Error bounds on the dipole moment μ_y of 2,2,2-trifluoroethanol

2,2,2-Trifluoroethanol, C₂H₃F₃O, has the SMILES OCC(F)(F)F, whose order numbers its heavy atoms. The conformer taken has these (x, y, z) in Å: O1 (0.06, −0.53, −1.54), C2 (0.17, 0.45, −0.53), C3 (0.04, −0.14, 0.86), F4 (0.08, 0.83, 1.80), F5 (1.02, −1.02, 1.13), F6 (−1.14, −0.80, 0.98), H on O1 (−0.81, −0.95, −1.45), H on C2 (−0.59, 1.25, −0.62), H on C2 (1.16, 0.91, −0.63). Ĥ is the Coulomb Hamiltonian of 8 electrons (42 more are frozen) in 7 orbitals: 22a² 23a² 24a² 25a² of Hartree–Fock (RHF) in cc-pVDZ, and the span of their 3 most occupied MP2 natural virtuals. Its rounded integrals define a finite-basis problem, not the continuum one. Energies are in mEh, with totals counted from E(RHF) = −450.690 Eh. The Fock levels are 22a −623 (37% on O1), 23a −618 (29% on O1), 24a −536 (43% on O1), 25a −485 (67% on O1), 26a 612, 27a 826 and 28a 980. Percentages are uncertified weights of orbitals on atoms and, below, of vectors in excitations i → a of the RHF determinant (only the largest are listed).

ψ is the lowest of 490 ¹A states (in C₁), and A is the dipole moment μ_y, Σqy over all charges q, about the centre of nuclear charge (in D). Operators are projected on these states. Enclose ⟨A⟩ in ψ from the means E, a and standard deviations σ, Δ of Ĥ, A in trial states φ: configuration interaction truncated by excitation rank. A sharp floor under the second level may be used. Bounds are rounded outwards. Widths are taken from the printed bounds; other table entries, intermediate steps and diagnostics use unrounded values.

As an exception, ratios quoted in the text come from the printed numbers. Bounds on sin θ and the margin after ± are rounded up, and the worst-case cos θ down.

The one-electron matrix of A has the rounded eigenvalues −5.06, −2.3, −1.2, −0.97, 0.44, 1.36, 1.66, and the frozen electrons add 5.32. Filling the unrounded ones from either end with 4 pairs gives A₋ = −13.8 ≤ A ≤ A₊ = 10.3. Shell by shell, RHF gives 5.320 (frozen electrons) − 2×1.099 (22a) + 2×0.245 (23a) − 2×1.032 (24a) − 2×0.179 (25a) ≈ 1.19. The determinant's Δ² = 2×1.15² (24a → 26a) + 2×0.920² (22a → 27a) + 2×0.610² (25a → 28a) + 2×0.510² (23a → 26a) + 2×0.438² (25a → 26a) + 2×0.421² (24a → 28a) + … ≈ 2.68², and its σ² = 306² is 17% 22a 25a → 27a 28a, 12% 25a² → 28a² and 11% 24a 25a → 27a 28a. The second ¹A level (84% 25a → 26a), rounded down, is β = 682. A verified Cholesky factorization of Ĥ − β plus a rank-one term proves that only ψ lies below it (this step needs the whole matrix, and is not timed below).

Write ψ = φ cos θ + χ sin θ, with χ ⊥ φ. Any admixture of levels above β adds to the spread of φ's energy, so (Temple, Eckart) tan θ ≤ σ/(β − E), which for CISD is 46.56/(682 + 40.0): at worst, sin θ = 0.06436 and cos θ = 0.9979. If B ⪰ 0 has mean b in φ, Cauchy–Schwarz gives ⟨B⟩ ≥ ⟨ψ|B|φ⟩²/b ≥ (b cos θ − Δ sin θ)²/b for a positive bracket (Weinhold). Here a = 1.16 and Δ = 2.519. For B = A + 13.8 the bracket is 14.96×0.9979 − 2.519×0.06436 = 14.77, so ⟨A⟩ ≥ −13.8 + 14.77²/14.96 > 0.77. For B = 10.3 − A the bracket is 9.14×0.9979 − 2.519×0.06436 = 8.96, so ⟨A⟩ ≤ 10.3 − 8.96²/9.14 < 1.53. Without Δ, the bound a ± (A₊ − A₋) sin θ = 1.16 ± 1.56 is 4.1 times as wide.

The same steps for each trial state, with the milliseconds taken to find it, give:
φ | dimension | ms | E | σ | a | Δ | sin θ ≤ | lower | upper
RHF | 1 | <0.1 | 0.0 | 306 | 1.19 | 2.68 | 0.410 | −3.3 | 4.6
CISD | 91 | 0.7 | −40.0 | 46.6 | 1.16 | 2.52 | 0.0644 | 0.77 | 1.53
CISDT | 255 | 3 | −40.1 | 43.2 | 1.16 | 2.52 | 0.0597 | 0.81 | 1.50
CISDTQ | 420 | 9 | −40.5 | 3.79 | 1.163 | 2.51 | 0.00525 | 1.136 | 1.190
CISDTQ5 | 480 | 13 | −40.5 | 2.60 | 1.163 | 2.51 | 0.00360 | 1.145 | 1.182

The RHF value, 1.1891, is first excluded by CISDTQ5, and that proves that correlation in this space lowers ⟨A⟩ by 0.007 to 0.045 D. ⟨A⟩ is positive, as CISD is the first to prove. The width at CISDTQ5 is 144% of 0.0257, the distance from RHF's 1.1891 to the uncertified true 1.1634.

Diagonalization (uncertified) gives E₀ = −40.52 and ⟨A⟩ = 1.1634, and locates the slack. For some of the trial states, the table compares the bound on sin θ that an exact E₀ would allow with the true value, and then shows what the error χ is made of and how much it changes ⟨A⟩:
φ | E − E₀ | Eckart's √((E − E₀)/(β − E₀)) | true sin θ | χ | unsigned cosine of χ and (A − a)φ | linear term, sin 2θ ⟨χ, Aφ⟩ | ⟨A⟩ − a
CISD | 0.53 | 0.027 | 0.012 | 81% quadruples | 0.027 | 0.0016 | 0.0011
CISDT | 0.45 | 0.025 | 0.011 | 97% quadruples | 0.017 | −0.00090 | −0.0013
CISDTQ | 0.0024 | 0.0019 | 0.00065 | 55% 5-fold excitations | 0.0028 | 9.0×10⁻⁶ | 6.4×10⁻⁶
CISDTQ5 | 0.0011 | 0.0013 | 0.00043 | 99% 6-fold excitations | 0.0021 | −4.5×10⁻⁶ | −5.5×10⁻⁶

At CISDT, the bound on sin θ is 5.4 times the truth: it allows for an error only 723 above E₀, while the root-mean-square excitation is 4100. For CISDT, (A − a)φ is 97% singles and χ mainly quadruples, and taking the two as parallel overstates the linear term 59-fold.

With CISDTQ5's sin θ ≤ 0.00360, other observables are bounded too:
observable | range | RHF | a | Δ | lower | upper
dipole moment μ_x, Σqx over all charges q, about the centre of nuclear charge (in D) | [−8.8, 4.8] | −0.97 | −0.964 | 2.45 | −0.982 | −0.945
dipole moment μ_z, Σqz over all charges q, about the centre of nuclear charge (in D) | [−12.4, 21.4] | −1.015 | −1.027 | 2.51 | −1.046 | −1.008

Varying O1–C2 (moving its two sides rigidly), with new orbitals, CISDTQ5 gives:
O1–C2 | β − E | σ | sin θ ≤ | range | a | Δ | lower | upper
1.20 Å | 803 | 0.737 | 0.000919 | [−13.5, 8.4] | 0.635 | 2.90 | 0.629 | 0.641
1.41 Å | 723 | 2.60 | 0.00360 | [−13.8, 10.3] | 1.163 | 2.51 | 1.145 | 1.182
1.60 Å | 498 | 2.90 | 0.00583 | [−14.6, 12.1] | 1.478 | 2.76 | 1.445 | 1.511
1.90 Å | 250 | 5.77 | 0.0231 | [−6.4, 20.1] | 1.73 | 2.93 | 1.59 | 1.88
2.30 Å | 118 | 16.0 | 0.135 | [−6.7, 21.6] | 1.8 | 3.11 | 0.7 | 3.0

So ⟨A⟩ rises at each step up to 1.90 Å.